Coupled CH₃ and CD₃ tops in dimethyl peroxide

In dimethyl peroxide (SMILES COOC), with the dihedral C–O–O–C near 180°, top 1 is a CH₃ on O and top 2 a CD₃ on O. Let φᵢ be top i's angle from the potential's minimum, right-handed about the bond that points out to it. With pᵢ = −i∂/∂φᵢ, yᵢ = 1 − cos 3φᵢ and sᵢ = sin 3φᵢ, the model on the torus is, in cm⁻¹,

H = 6.47p₁² + 3.89p₂² − 2.6p₁p₂ + 542y₁ + 542y₂ + 12y₁y₂ − 36s₁s₂.

The potential was fitted to MP2/def2-TZVP energies of relaxed structures (rms error 10 cm⁻¹), and the kinetic terms come from the moments of inertia; the rounded numbers define H. Each pᵢ is conserved modulo 3. Let E(σ₁,σ₂) be the lowest level with pᵢ ≡ σᵢ, and bound E(0,0), E(1,0), E(0,1), E(1,1) and E(1,−1) well enough to order them. All claims are about this model, not about experiment.

Bounds, including derived ones and the separated tops' levels, are rounded outwards (lower ones down, upper ones up), unless marked ≈. The percentage comes from the printed numbers.

First separate the tops, using −2.6p₁p₂ ≥ −1.3(p₁² + p₂²), 12y₁y₂ ≥ 0 and −36s₁s₂ ≥ −18(s₁² + s₂²). Then H ≥ h₁ + h₂, with h₁ = 5.17p₁² + 542y₁ − 18s₁² and h₂ = 2.59p₂² + 542y₂ − 18s₂². Plane waves with a bounded tail give their two lowest levels from below: h₁ has 106.087 and 313.033 for σ = 0, and 106.087 and 313.032 for σ = ±1; h₂ has 75.605 and 224.301 for σ = 0, and 75.605 and 224.301 for σ = ±1. The sum of the two tops' lowest levels bounds a sector's lowest level. The smaller sum with one top excited, β, bounds its next level.

In every sector the separable bound is 181.692, and β = 330.388.

Against the upper bound E(0,0) ≤ 216.088766 found below, this is 34.4 too low (16% of E(0,0), in 400 ms), whereas the product state closest to the last Ritz vector below gives E(0,0) ≤ 217.2, 1.1 higher. Switching on one coupling at a time (uncertified), −2.6p₁p₂ moves the level by −1.8 and leaves a slack of 28; 12y₁y₂ moves the level by 0.12 and leaves a slack of 0.13; −36s₁s₂ moves the level by −0.093 and leaves a slack of 6.3.

In waves with pᵢ = σᵢ + 3kᵢ, the diagonal is the kinetic energy plus 1096, and the elements for a step in (p₁, p₂) are −277 for ±(3, 0), −277 for ±(0, 3), 12 for ±(3, 3) and −6 for ±(3, −3). Keep |kᵢ| ≤ M. The Ritz vector's mean and variance, evaluated exactly, go into Temple's inequality with β. In the table it first beats the separable bound at M = 3, where it is 218.44 − 2148.2/(330.388 − 218.44) ≈ 199.3 for E(0,0). Differences between sectors are taken before the levels' bounds are rounded.

M | E(0,0) | E(1,0) − E(0,0) | E(0,1) − E(0,0) | E(1,1) − E(1,−1) | time
1 | no bound | no bound | no bound | no bound | 9 ms
2 | [76, 240] | [−172, 165] | [−169, 165] | [−179, 184] | 20 ms
3 | [199, 219] | [−22, 20] | [−21, 20] | [−24, 24] | 40 ms
4 | [214.7, 216.3] | [−1.7, 1.6] | [−2.0, 1.6] | [−2.2, 2.2] | 50 ms
5 | [216.024, 216.094] | [−0.08, 0.07] | [−0.11, 0.08] | [−0.12, 0.12] | 80 ms
6 | [216.0869, 216.0889] | [−0.0020, 0.0020] | [−0.0034, 0.0020] | [−0.0036, 0.0036] | 100 ms
7 | [216.088735, 216.088768] | [1.7×10⁻⁵, 8.3×10⁻⁵] | [−7×10⁻⁵, 4×10⁻⁵] | [−7×10⁻⁵, 7×10⁻⁵] | 200 ms
8 | [216.088765, 216.088766] | [5.027×10⁻⁵, 5.099×10⁻⁵] | [−6×10⁻⁷, 7×10⁻⁷] | [−9×10⁻⁷, 9×10⁻⁷] | 200 ms
9 | [216.088765, 216.088766] | [5.0629×10⁻⁵, 5.0635×10⁻⁵] | [2.377×10⁻⁷, 2.476×10⁻⁷] | [−8×10⁻⁹, 8×10⁻⁹] | 300 ms
10 | [216.088765, 216.088766] | [5.0631×10⁻⁵, 5.0632×10⁻⁵] | [2.4473×10⁻⁷, 2.4480×10⁻⁷] | [−4.7×10⁻¹¹, 3.7×10⁻¹¹] | 400 ms
11 | [216.088765, 216.088766] | [5.0631×10⁻⁵, 5.0632×10⁻⁵] | [2.4477×10⁻⁷, 2.4478×10⁻⁷] | [−5.16×10⁻¹², −4.82×10⁻¹²] | 400 ms
12 | [216.088765, 216.088766] | [5.0631×10⁻⁵, 5.0632×10⁻⁵] | [2.4477×10⁻⁷, 2.4478×10⁻⁷] | [−4.9884×10⁻¹², −4.9873×10⁻¹²] | 600 ms

The sign of E(1,0) − E(0,0) is fixed at M = 7, the sign of E(0,1) − E(0,0) is fixed at M = 9 and the sign of E(1,1) − E(1,−1) is fixed at M = 11. The last row's bounds also put E(1,0) − E(0,1) in [5.0386×10⁻⁵, 5.0387×10⁻⁵] and E(1,1) − E(1,0) in [2.4476×10⁻⁷, 2.4477×10⁻⁷], so the order in dimethyl peroxide is E(0,0) < E(0,1) < E(1,0) < E(1,1) < E(1,−1). The splitting E(1,0) − E(0,0) is 1.5178 to 1.5180 MHz. For independent tops the splittings would add; here the mean of E(1,±1) departs from that by an amount in [−6.95×10⁻¹², −6.94×10⁻¹²]. Alone, and uncertified, −2.6p₁p₂ would make E(1,1) − E(1,−1) equal to −7.0×10⁻¹², and −36s₁s₂ to 6.1×10⁻¹⁶.

Gaps and ratios use the printed bounds unless stated. Intermediate decimals and uncertified values are each rounded from full precision. The conclusions use the row M = 12.